Frustrating spins 1 on an 8-site fragment of the face-centred cubic lattice

All 8 sites have spin s = 1. H = Σ J Sᵢ·Sⱼ over 13 bonds:
J = 1 on 1–3, 2–3, 2–6, 3–4, 3–5, 3–7, 4–6, 5–6, 6–7, 6–8
J = x on 2–5, 3–6, 4–7
As x rises from 0, bound the first point x* at which the ground state's total spin changes.

Bounds are rounded outwards (lower ones down, upper ones up), and the intercepts and slopes of the states' lines are rounded up. Percentages come from the printed bounds.

Write H = A + xB. For x ≤ 0, Lieb–Mattis applies to the sublattices {1,2,4,5,7,8} and {3,6}, of spins 6×1 = 6 and 2×1 = 2, so S = 4. Let E be the lowest energy with S = 4, and F that of the other 8 sectors. Certified diagonalization (<0.1 s) gives, at x = 0:
S | multiplets | energy ≥ | slope ⟨B⟩ ≤
0 | 91 | −8.001 | 3.001
1 | 232 | −9.193 | 2.929
2 | 280 | −10.253 | 2.909
3 | 238 | −11.136 | 2.913
4 | 154 | −11.946 | 2.948
5 | 76 | −7.775 | 2.976
6 | 28 | −2.747 | 2.991
7 | 7 | 3.171 | 3.001
The one sector left out has energy ≥ 9.999.

Split B into solvable pieces:
  S₂·S₅ ≥ −1×(1 + 1) = −2; likewise S₄·S₇
  S₃·S₆ ≥ −1×(1 + 1) = −2
So B ≥ −2×2 − 2 = −6. By Weyl, F ≥ −11.136 − 6x while E's state at x = 0 gives E ≤ −11.945 + 2.948x, so x* ≥ 0.809/8.948 ≥ 0.0904.

E and F are concave, so they lie above their chords and below their states' lines ⟨A⟩ + x⟨B⟩. The spin holds while one of E's lines is under F's chords, and has changed once one of F's lines is under E's chords. A coarse scan first finds the spin changed at x = 1, so start there.
x = 1: E ≥ −9.023 with line −11.91 + 2.889x, and F ≥ −9.125 (S = 2) with line −7.694 − 1.43x.
  −11.91 + 2.889x minus F's chord is −0.774 at 0 and 0.104 at 1, so x* ≥ 1×0.774/0.878 ≥ 0.881.
  −7.694 − 1.43x minus E's chord is 4.252 at 0 and −0.101 at 1, so x* ≤ 1×4.252/4.353 ≤ 0.977.
x = 0.95: E ≥ −9.167 with line −11.915 + 2.894x, and F ≥ −9.088 (S = 3) with line −9.86 + 0.814x.
  [0, 0.95] is safe: at worst, at 0.95, −9.165 < −9.088.
  −11.915 + 2.894x minus F's chord is −0.0777 at 0.95 and 0.104 at 1, so x* ≥ 0.95 + 0.05×0.0777/0.1817 ≥ 0.9713.
  −7.694 − 1.43x minus E's chord is 0.1145 at 0.95 and −0.101 at 1, so x* ≤ 0.95 + 0.05×0.1145/0.2155 ≤ 0.9766.
x = 0.98: E ≥ −9.0799 with line −11.9123 + 2.8904x, and F ≥ −9.0965 (S = 2) with line −7.707 − 1.4177x.
  −11.9123 + 2.8904x minus F's chord is −0.07842 at 0.95 and 0.016792 at 0.98, so x* ≥ 0.95 + 0.03×0.07842/0.095212 ≥ 0.9747.
  −7.707 − 1.4177x minus E's chord is 0.113185 at 0.95 and −0.016446 at 0.98, so x* ≤ 0.95 + 0.03×0.113185/0.129631 ≤ 0.9762.

So 0.9747 ≤ x* ≤ 0.9762. The width is 0.15% of the lower end, and Weyl's bound reached 9.3% of that end. Classical spins start to cant near 1.00. Further diagonalization finds a ground state with S = 2 at x = 0.979 and 1; S = 0 at x = 1.5, 2, 3, 5 and 10.